Boundary terms in a cluster bound for the Kondo lattice model on the chain at n = 3/8

Spin-½ electrons move on an infinite one-dimensional lattice. Each site i also has a localized spin ½, labelled i′. The bonds are j–(j+1). Each site has two bonds.

  H = −Σ_bonds t T_ij + Σ_sites J_K S_i·S_i′,

with T_ij = Σ_σ (c†_iσ c_jσ + h.c.), n_i = n_i↑ + n_i↓ and S_i the spin at i. Here t = 1 and J_K = 1. There are n = 3/8 electrons per site, and e is the ground-state energy per site.

Take 4 consecutive sites, numbered 1 to 4. Which equalities between the means of equivalent operators raise its lower bound on e most, starting from equal weights?

Bounds are rounded outwards (lower ones down, upper ones up). Gaps and percentages come from the printed numbers.

Averaging a ground state over the lattice's symmetries keeps its energy and gives equivalent terms equal means. So if a cluster operator h has the same total coefficient, for each type of term, as one cell of H − μ Σ n_i, then e − 0.375μ = ⟨h⟩, which is at least the lowest level λ of h over all sectors of particle number and Sᶻ. Each bound has its own best μ, and a cluster's means refer to a mixture of the lowest states of h with the right density. The cluster has the bonds 12 23 34. Equal weights give
  h = −(1/3)(T_12 + T_23 + T_34) + 0.25(S_1·S_1′ + S_2·S_2′ + S_3·S_3′ + S_4·S_4′) − μ[0.25(n_1 + n_2 + n_3 + n_4)],
and e ≥ −0.9048 at μ ≈ −1.97. The largest sector has 346 states. Some of the means that should agree are (uncertified)
  S_1·S_1′ −0.097, S_2·S_2′ −0.199;
  T_12 0.662, T_23 0.946;
  n_1 0.228, n_2 0.522.

Upper bounds come from trial states. Uncorrelated sites, filled at random so as to minimize just the on-site terms, have energy −0.28125. A Fermi sea among frozen local spins (a net spin of 0.43 per site) gives e ≤ −0.7253. Matrix-product states of bond dimension 16, 40 and 100 give e ≤ −0.7996, −0.8013 and −0.8015, the last with Sᶻ = 5/16 per cell. A gap is the distance from a lower bound to −0.8015, relative to the energy −0.28125 + 0.8015 ≈ 0.5203 gained over the uncorrelated sites.

If operators F and G are equivalent in the lattice, a multiple of F − G may be added to h, and the best one forces ⟨F⟩ = ⟨G⟩. Below, operators are averaged over the permutations generated by (1 4)(2 3). We write Y_ij = Σ_σ (c†_iσ c_jσ + h.c.)(n_i,−σ − n_j,−σ)² and S_ij = ½ c†_i σ c_j + h.c. (σ being the Pauli matrices). For the five types of operator whose means disagree most, among simple ones on up to three orbitals, imposing just the most violated relation gives
  S_1′·S_2′ − S_2′·S_3′, with mean 0.299: e ≥ −0.9009;
  n_2 − n_1, with mean 0.294: e ≥ −0.8683;
  T_23 − T_12, with mean 0.284: e ≥ −0.8890;
  Y_23 − Y_12, with mean 0.239: e ≥ −0.8822;
  n_2 S_1′·S_2′ − n_2 S_2′·S_3′, with mean 0.200: e ≥ −0.9012.
Each step below makes such trials and keeps the best, reoptimizing all coefficients.
step | F | G | ⟨F⟩, ⟨G⟩ before | both after | lower bound | its rise as a share of the starting gap
1 | n_2 | n_1 | 0.522, 0.228 | 0.375 | −0.8683 | 35%
2 | S_2′·S_23 | S_1′·S_12 | −0.144, −0.312 | −0.204 | −0.8589 | 9.1%
3 | S_1′·S_2 | S_1·S_2′ | −0.049, −0.118 | −0.073 | −0.8563 | 2.5%
4 | S_2·S_2′ | S_1·S_1′ | −0.161, −0.196 | −0.168 | −0.8521 | 4.1%
5 | T_12 | T_23 | 0.692, 0.667 | 0.690 | −0.8502 | 1.8%
6 | n_2 S_3′·S_4′ | n_1 S_2′·S_3′ | 0.075, 0.028 | 0.065 | −0.8489 | 1.3%
7 | S_1′·S_12 | S_2′·S_12 | −0.210, −0.220 | −0.212 | −0.8482 | 0.7%
8 | S_2′·S_3′ | S_1′·S_2′ | 0.189, 0.181 | 0.190 | −0.8477 | 0.5%
9 | S_2·S_3′ | S_1′·S_2 | −0.067, −0.070 | −0.068 | −0.8476 | 0.1%

At step 2 the largest mismatch, 0.347 between S_1′·S_2′ and S_2′·S_3′, would have gained 0.0034, against 0.0094 for the one kept. Steps 2, 3, 6, 7, 8 and 9 bring in operators that h did not contain. Rounded to three decimals, the final certificate, at μ = −1.795, adds to h
  0.551(n_2 − n_1) − 0.087(S_2′·S_23 − S_1′·S_12) − 0.123(S_1′·S_2 − S_1·S_2′) + 0.585(S_2·S_2′ − S_1·S_1′) + 0.15(T_12 − T_23) + 0.264(n_2 S_3′·S_4′ − n_1 S_2′·S_3′) + 0.196(S_1′·S_12 − S_2′·S_12) + 0.124(S_2′·S_3′ − S_1′·S_2′) + 0.085(S_2·S_3′ − S_1′·S_2).
With 0, 1, 2, … electrons the lowest levels are about −0.11, −0.175, −0.174, −0.11, −0.01, 0.17, 0.78, 1.72, 3.24. The proved minimum gives e ≥ −0.1746 − 1.795 × 0.375 ≥ −0.8478. A separate certificate, not shown, has less rounded coefficients, and its own minimum over all particle numbers gives −0.8476.

Optimizing the weights of H's terms imposes 3 relations and gives −0.8564. Whole families (on any orbitals, primed or not), with d_i = n_i↑ n_i↓, P_ij = c†_i↑ c†_i↓ c_j↓ c_j↑ + h.c., X_ij = Σ_σ (c†_iσ c_jσ + h.c.) n_i,−σ and R_kij = c†_k↑ c†_k↓ (c_i↓ c_j↑ + c_j↓ c_i↑) + h.c., add to that:
family | more relations | lower bound | share of that gap closed
+ S_k·S_ij | 5 | −0.8481 | 15%
+ n_k S_i·S_j | 14 | −0.8490 | 13%
+ S_i·S_j | 5 | −0.8502 | 11%
+ d_k S_i·S_j | 14 | −0.8557 | 1.3%
+ X_ij | 3 | −0.8561 | 0.5%
+ n_i n_j | 1 | −0.8562 | 0.4%
+ Y_ij | 1 | −0.8562 | 0.4%
+ n_k T_ij | 1 | −0.8563 | 0.2%
+ P_ij | 1 | −0.8563 | 0.2%
+ d_i | 1 | −0.8563 | 0.2%
+ the families on up to two orbitals together | 16 | −0.8495 | 13%
+ the families on up to three orbitals together | 52 | −0.8469 | 17%
The first eight families' largest mismatches at the optimized weights are S_1′·S_12 −0.191 against S_2′·S_12 −0.288; n_2 S_3′·S_4′ 0.068 against n_1 S_2′·S_3′ −0.031; S_1′·S_2′ 0.187 against S_2′·S_3′ 0.030; d_2 S_1′·S_2′ 0.003 against d_2 S_2′·S_3′ −0.004; X_23 0.072 against X_12 0.063; n_2 n_3 0.052 against n_1 n_2 0.046; Y_23 0.144 against Y_12 0.130; n_2 T_34 0.129 against n_1 T_23 0.124.
The families R_kij, n_i d_j, d_i d_j and d_k T_ij, with six relations in all, gain next to nothing alone and have no row. The last row took 3 s from a warm start, and the nine chosen relations reach 99% of its gain over their starting point.

The gap 0.0454 of the best bound splits among the terms of H by the difference of their uncertified means:
term | coefficient per site | mean in the bound | in the best trial state | part of the gap
S_i·S_i′ | 1 | −0.157 | −0.187 | −0.030
T_ij | −1 | 0.690 | 0.615 | 0.075

Result: −0.8469 ≤ e ≤ −0.8015, a gap of 8.7%. The lower bound comes from adding the families on up to three orbitals together, by a separate certificate that is not shown. The best mean-field energy found, −0.7253, is too high by 0.0762 to 0.1216.